Beyond T2 with three-electron density matrices: carbonyl fluoride (COF₂), (8e, 7o)

The model geometry is planar C2v, with these bond lengths in Å: each C–F 1.32; C–O 1.16. Angle: F1–C–F2 107°. H is the Coulomb Hamiltonian of 8 electrons in the 7 natural orbitals of a ¹A₁ CASSCF/def2-SVP solution, with 12 inner orbitals (7 a₁, 1 a₂, 4 b₂) kept full. This finite model is defined by its integrals in double precision, and its lower bounds say nothing about the continuum.

Orbitals (C2v labels; main atomic weights):
1 (b₁): π(C–F); F 2p 89%, C 2p 10%
2 (a₁): σ(C–F); F 2p 67%, C 2s 16%
3 (b₂): σ(C–F); F 2p 74%, C 2p 20%
4 (b₁): π(C–O); O 2p 68%, C 2p 29%
5 (b₁): π*(C–O); C 2p 60%, O 2p 31%
6 (a₁): σ*(C–F); C 2s 39%, F 2p 26%
7 (b₂): σ*(C–F); C 2p 50%, F 2p 17%, non-valence 19%

The determinant Φ with occupations |2222000⟩ lies at −311.3630 hartree. E is H's lowest singlet eigenvalue, in millihartree (mEh) from there, and −E will be called the correlation energy. How much of the gap that the two-electron conditions leave do the four three-electron conditions close, and which of them matter?

Energy bounds are rounded outwards (lower ones down, upper ones up). The gaps and percentages that follow come from the printed numbers.

⟨H⟩ is linear in the one- and two-electron density matrices (the moments), so its minimum under conditions that every state obeys is a lower bound, here certified in interval arithmetic. The minimizing moments are called the optimum. With annihilators a, occupations n = a†a and their total N, ⟨B†B⟩ ≥ 0 for any linear combination B of monomials aa (D), a†a† (Q) or a†a (G). For aaa (T1) or a†aa (T2), the three-electron terms cancel in ⟨B†B + BB†⟩ ≥ 0. The moments are spin-invariant, and obey the sum rules ⟨X(N − 8)⟩ = ⟨XS_z⟩ = 0 for X = 1 or a†a.

Full CI (142 ¹A₁ functions) gives a state Ψ with the leading weights |2222000⟩ 0.952, |2220200⟩ 0.025, |2112011⟩ 0.0080, |2202020⟩ 0.0037, |2022020⟩ 0.0032, |2202002⟩ 0.0021. Ψ proves E ≤ −83.7771 and is numerically exact, so a lower bound's gap to that is its own slack. With two-electron moments alone:
conditions | E ≥ | gap | gap over −E | seconds
DQG | −87.49 | 3.7129 | 4.4% | 0.1
DQG+T1 | −84.726 | 0.9489 | 1.1% | 0.2
DQG+T1+T2 | −83.8582 | 0.0811 | 0.097% | 1.1

T1 and T2 each ask only that a sum of two squares be positive. With three-electron moments as further unknowns, each square can be held positive alone: ⟨B†B⟩ ≥ 0 for B of type aaa (D3) and a†a†a† (Q3), which add up to T1, and a†aa (E3) and a†a†a (F3), which add up to T2. The sum rules, now also with X = a†a†aa, tie the 56 electron triples to the 28 pairs. The unknowns grow from 209 to 2,027, and the new conditions are matrices of these sizes, by spatial symmetry.
operators | a₁ | a₂ | b₁ | b₂
D3, Q3, spin 1/2 | 28 | 24 | 32 | 28
D3, Q3, spin 3/2 | 8 | 12 | 7 | 8
E3, F3, spin 1/2 | 86 | 72 | 99 | 86
E3, F3, spin 3/2 | 36 | 36 | 39 | 36

Each line below adds some of them to DQG+T1+T2. An eigenvalue is the least value of a condition's mean square over B with coefficients of norm 1, and the last column has those below −10⁻⁵ of the conditions left out, at the optimum found. That optimum is uncertified. Its three-electron moments do not enter ⟨H⟩ and need not be unique, so one violated inequality can sometimes be mended at no cost, even where the whole condition cannot.
added | E ≥ | gap over −E | share of the DQG+T1+T2 gap closed | seconds | eigenvalues
D3 and Q3 | −83.8571 | 0.095% | 1.4% | 9.8 | E3 −0.00048, F3 −0.00052
E3 | −83.8025 | 0.030% | 69% | 11 | Q3 −0.00021, F3 −0.00032
F3 | −83.7894 | 0.015% | 85% | 12 | D3 −0.00006, E3 −0.00016
E3 and F3 | −83.7804 | 0.0039% | 96% | 13 | –
all four | −83.7802 | 0.0037% | 96% | 14 | –

With D3 and Q3, the optimum violates F3, for example on orbitals 3 [σ(C–F)], 4 [π(C–O)] and 5 [π*(C–O)]. Take B₁ = a†₃↑a†₅↓a₄↓ and B₂ = a†₃↑a†₄↑a₅↑.
rounded mean of | Ψ | optimum
B₁†B₁ = (1−n₃↑)n₄↓(1−n₅↓) = n₄↓ − n₃↑n₄↓ − n₄↓n₅↓ + n₃↑n₄↓n₅↓ | 0.01021 | 0.01029
B₂†B₂ = (1−n₃↑)(1−n₄↑)n₅↑ | 0.00027 | 0.00018
B₁†B₂ = (1−n₃↑)a†₄↑a†₄↓a₅↓a₅↑ | −0.00159 | −0.00157
In the last column the cross term's size exceeds the Cauchy–Schwarz limit √(0.01029×0.00018) = 0.00136. For B = B₁ + 6B₂, ⟨B†B⟩ = 0.01029 + 36×0.00018 − 12×0.00157 = −0.00207, against 0.00085 in Ψ. T2 lets this pass, because the optimum's ⟨BB†⟩ is about 33, which makes up for it. Imposing this 2×2 block alone gives E ≥ −83.8568, closing 0.4% of the gap of that rung.

With E3, the optimum violates F3, for example on orbitals 1 [π(C–F)], 2, 3 [σ(C–F)] and 4 [π(C–O)]. Take B₁ = a†₂↑a†₃↑a₃↓ and B₂ = a†₁↑a†₄↑a₂↓.
rounded mean of | Ψ | optimum
B₁†B₁ = (1−n₂↑)(1−n₃↑)n₃↓ = n₃↓ − n₂↑n₃↓ − n₃↑n₃↓ + n₂↑n₃↑n₃↓ | 0.000064 | 0.000045
B₂†B₂ = (1−n₁↑)n₂↓(1−n₄↑) | 0.000004 | 0.000004
B₁†B₂ = a†₃↓a₃↑a₂↑a†₁↑a†₄↑a₂↓ = a†₁↑a†₃↓a†₄↑a₃↑a₂↓a₂↑ | 0.000000 | −0.000053
In the last column the cross term's size exceeds the Cauchy–Schwarz limit √(0.000045×0.000004) = 0.000013. For B = B₁ + B₂, ⟨B†B⟩ = 0.000045 + 0.000004 − 2×0.000053 = −0.000057, against 0.000068 in Ψ. T2 lets this pass, because the optimum's ⟨BB†⟩ is about 0.0095, which makes up for it. Imposing this 2×2 block alone gains next to nothing.

With F3, the optimum violates E3, for example on orbitals 2, 3 [σ(C–F)], 4 [π(C–O)] and 6, 7 [σ*(C–F)]. Take B₁ = a†₄↓a₃↑a₂↓, B₂ = a†₄↓a₃↓a₂↑ and B₃ = a†₄↓a₇↑a₆↓.
rounded mean of | Ψ | optimum
B₁†B₁ = n₂↓n₃↑(1−n₄↓) = n₂↓n₃↑ − n₂↓n₃↑n₄↓ | 0.025576 | 0.025585
B₂†B₂ = n₂↑n₃↓(1−n₄↓) | 0.025376 | 0.025383
B₃†B₃ = (1−n₄↓)n₆↓n₇↑ | 0.000110 | 0.000097
B₁†B₂ = (1−n₄↓)a†₂↓a†₃↑a₃↓a₂↑ | −0.000104 | −0.000100
B₁†B₃ = (1−n₄↓)a†₂↓a†₃↑a₇↑a₆↓ | −0.001261 | −0.001255
B₂†B₃ = (1−n₄↓)a†₂↑a†₃↓a₇↑a₆↓ | 0.001070 | 0.001048
For B = B₁ − B₂ + 20B₃, the last column gives ⟨B†B⟩ = 0.025585 + 0.025383 + 400×0.000097 + 2×0.000100 − 40×0.001255 − 40×0.001048 = −0.002152, against 0.001920 in Ψ. T2 lets this pass, because the optimum's ⟨BB†⟩ is about 380, which makes up for it. Imposing this 3×3 block alone gains next to nothing.

The optima can be compared with Ψ. In this selection, n with no arrow counts both spins, and S is an orbital's spin.
rounded mean of | Ψ | all four | DQG+T1+T2 | DQG
n₁ | 1.996 | 1.996 | 1.996 | 1.995
n₂ | 1.981 | 1.981 | 1.981 | 1.979
n₃ | 1.978 | 1.978 | 1.978 | 1.977
n₄ | 1.948 | 1.948 | 1.948 | 1.946
n₅ | 0.056 | 0.056 | 0.056 | 0.058
n₆ | 0.025 | 0.025 | 0.026 | 0.027
n₇ | 0.016 | 0.016 | 0.016 | 0.017
a†₅↑a†₅↓a₄↓a₄↑ | −0.158 | −0.158 | −0.158 | −0.160
a†₆↑a†₆↓a₃↓a₃↑ | −0.061 | −0.061 | −0.061 | −0.071
a†₆↑a†₆↓a₂↓a₂↑ | −0.058 | −0.058 | −0.058 | −0.060
S₂·S₃ | −0.006 | −0.006 | −0.006 | −0.004

So −83.7802 ≤ E ≤ −83.7771. The three-electron conditions divide the gap by about 0.0811/0.0031 = 26, for 13 times the run time.